A one-dimensional cluster A₃BC with contact forces

The real line holds three bosons A of mass 1, one particle B of mass 1 and one particle C of mass 9. H = Σpᵢ²/2mᵢ + Σgᵢⱼδ(xᵢ − xⱼ) over ten pairs (ħ = 1), where g(AA) = −3, g(AB) = −4, g(AC) = −1 and g(BC) = −3. Is A₃BC stable, and where is the bottom E of its spectrum?

Decimal bounds, including those on the margin of stability, are rounded outwards (lower ones down, upper ones up). Percentages come from the printed bounds.

A pair of reduced mass μ has the cusp exp(−κ|x|), with κ = −μg: κ(AA) = 3 × 1/2 = 3/2, κ(AB) = 4 × 1/2 = 2, κ(AC) = 1 × 9/10 = 9/10 and κ(BC) = 3 × 9/10 = 27/10. So A₂ is bound at −½ × 3/2 × 3 = −9/4, AB is bound at −½ × 2 × 4 = −4, AC is bound at −½ × 9/10 × 1 = −9/20 and BC is bound at −½ × 27/10 × 3 = −81/20.

Hall–Post: the internal kinetic energy is the sum of the pairs' relative ones with weights (mᵢ + mⱼ)/13, and each weight divides that pair's energy. That gives E ≥ −3 × (9/4)/(2/13) − 3 × 4/(2/13) − 3 × (9/20)/(10/13) − (81/20)/(10/13) = −25779/200 = −128.8950.

Barta: E is at least the least Hψ/ψ of any positive ψ. The product ψ of the ten cusps cancels every δ, and decays in each gap at the rate a = Σκ of the pairs spanning it. With vᵢ = −∂ᵢ ln ψ/mᵢ, the ten orderings up to reflection have
ordering | a | v | Hψ/ψ = −Σ½mv² | probability, rounded to sum to 1
AAABC | 59/10, 44/5, 87/10, 27/5 | −59/10, −29/10, 1/10, 33/10, 3/5 | −717/25 | 0.1413
AAACB | 59/10, 44/5, 87/10, 87/10 | −59/10, −29/10, 1/10, 0, 87/10 | −2973/50 | 0.0877
AABAC | 59/10, 44/5, 19/2, 27/5 | −59/10, −29/10, −7/10, 41/10, 3/5 | −797/25 | 0.1294
AABCA | 59/10, 44/5, 19/2, 59/10 | −59/10, −29/10, −7/10, 2/5, 59/10 | −1999/50 | 0.1184
AACAB | 59/10, 44/5, 53/5, 87/10 | −59/10, −29/10, −1/5, 19/10, 87/10 | −1536/25 | 0.0720
AACBA | 59/10, 44/5, 53/5, 59/10 | −59/10, −29/10, −1/5, 47/10, 59/10 | −1256/25 | 0.1061
ABAAC | 59/10, 53/5, 19/2, 27/5 | −59/10, −47/10, 11/10, 41/10, 3/5 | −977/25 | 0.1074
ABACA | 59/10, 53/5, 19/2, 59/10 | −59/10, −47/10, 11/10, 2/5, 59/10 | −2359/50 | 0.0983
ACAAB | 59/10, 19/2, 53/5, 87/10 | −59/10, −2/5, −11/10, 19/10, 87/10 | −2919/50 | 0.0666
BAAAC | 87/10, 53/5, 19/2, 27/5 | −87/10, −19/10, 11/10, 41/10, 3/5 | −1257/25 | 0.0728
The least value, in AACAB, proves E ≥ −1536/25 = −61.4400. The probabilities go as 1/Πa, and averaging with their unrounded values gives E ≤ −44.2648.

The v need not be a gradient. Squaring ∂ᵢ + mᵢvᵢ proves E ≥ −max Σ½mv² whenever the separation speeds of two neighbours, before and after their exchange, add up to at least −2g: 6 for AA, 8 for AB, 2 for AC and 6 for BC. The optimum rounds to this, with v reversed and negated in mirror images.
ordering | v | Σ½mv²
AAABC | −7.38, −4.38, −1.38, 1.83, 1.25 | 46.4823
AAACB | −6.04, −3.04, −0.04, 0.25, 6.83 | 46.4681
AABAC | −7.2, −4.2, −1.18, 3.61, 1 | 46.45225
AABCA | −6.72, −3.72, −1.12, 0.7, 5.31 | 46.42865
AACAB | −5.43, −2.43, −0.13, 1.58, 7.41 | 46.4732
AACBA | −5.65, −2.65, −0.2, 3.98, 6.15 | 46.48395
ABAAC | −7.24, −4.66, 0.32, 3.32, 0.92 | 46.4378
ABACA | −6.7, −4.38, 1.02, 0.57, 4.97 | 46.3699
ACAAB | −4.81, −0.5, −0.8, 2.2, 7.88 | 46.48025
BAAAC | −8.25, −2.83, 0.17, 3.17, 0.86 | 46.4028
In AACBA, for instance, AA has 2 × 3 = 6, AC has 2.45 − 0.45 = 2 with ACABA, CB has 4.18 + 1.82 = 6 with AABCA and BA has 2.17 + 5.83 = 8 with AACAB. Hence E ≥ −46.48395.

For an upper bound, let the rate in a gap depend freely on the two groups that it separates: a = 6.1 for A–A₂BC, 7.9 for B–A₃C, 7.6 for C–A₃B, 9.4 for A₂–ABC, 10.5 for AB–A₂C, 10.4 for AC–A₂B and 9.9 for BC–A₃.
ordering | probability, rounded to sum to 1 | v | Σ½mv² | contacts Σga
AAABC | 0.1045 | −6.1, −3.3, −0.5, 2.3, 38/45 | 30.03 | −18.3 − 28.2 − 39.6 − 22.8 = −108.9
AAACB | 0.1005 | −6.1, −3.3, −0.5, 2/9, 7.9 | 55.60 | −18.3 − 28.2 − 9.9 − 23.7 = −80.1
AABAC | 0.0994 | −6.1, −3.3, −1, 2.8, 38/45 | 31.68 | −18.3 − 37.6 − 41.6 − 7.6 = −105.1
AABCA | 0.1239 | −6.1, −3.3, −1, 43/90, 6.1 | 44.18 | −18.3 − 37.6 − 31.2 − 6.1 = −93.2
AACAB | 0.0948 | −6.1, −3.3, −11/90, 2.6, 7.9 | 58.70 | −18.3 − 9.4 − 10.5 − 31.6 = −69.8
AACBA | 0.1227 | −6.1, −3.3, −11/90, 4.4, 6.1 | 52.40 | −18.3 − 9.4 − 31.5 − 24.4 = −83.6
ABAAC | 0.0890 | −6.1, −4.4, 0.1, 2.8, 38/45 | 35.42 | −24.4 − 42 − 31.2 − 7.6 = −105.2
ABACA | 0.1109 | −6.1, −4.4, 0.1, 43/90, 6.1 | 47.92 | −24.4 − 42 − 10.4 − 6.1 = −82.9
ACAAB | 0.0856 | −6.1, −43/90, −0.1, 2.6, 7.9 | 54.22 | −6.1 − 10.4 − 31.5 − 31.6 = −79.6
BAAAC | 0.0687 | −7.9, −2.6, 0.1, 2.8, 38/45 | 41.72 | −31.6 − 31.5 − 31.2 − 7.6 = −101.9
The unrounded entries give E ≤ −45.3533, and sums of 3, 8 and 24 such functions, with identical particles told apart and then symmetrized, give −45.5526, −45.7471 and −45.8678 (2.7 s).

Against E ≤ −45.8678, relative gaps are 181% for Hall–Post, 34% for Barta and 1.3% for the unrounded v, whose bound is −46.4493 (20 ms). Uncertified, the optimum's multipliers (and the trial state) give probability 0.143 (0.135) to AACBA, 0.125 (0.128) to AABCA and 0.118 (0.115) to ABACA, the trial state's three likeliest orderings, while ⟨δ⟩ is 3.05 (3.06) for AA, 3.51 (3.44) for AB, 3.28 (3.31) for AC and 4.50 (4.27) for BC.

The same bound on the fragments gives thresholds of at least −30.8678 for C + A₃B, at least −24.3185 for A + A₂BC, at least −13.9914 for AC + A₂B, at least −13.1943 for A₂ + ABC, at least −13.1144 for B + A₃C, −261/20 for BC + A₃ and at least −8.0566 for AB + A₂C. So A₃BC is stable, by at least 15.0000, or about 33% of |E|.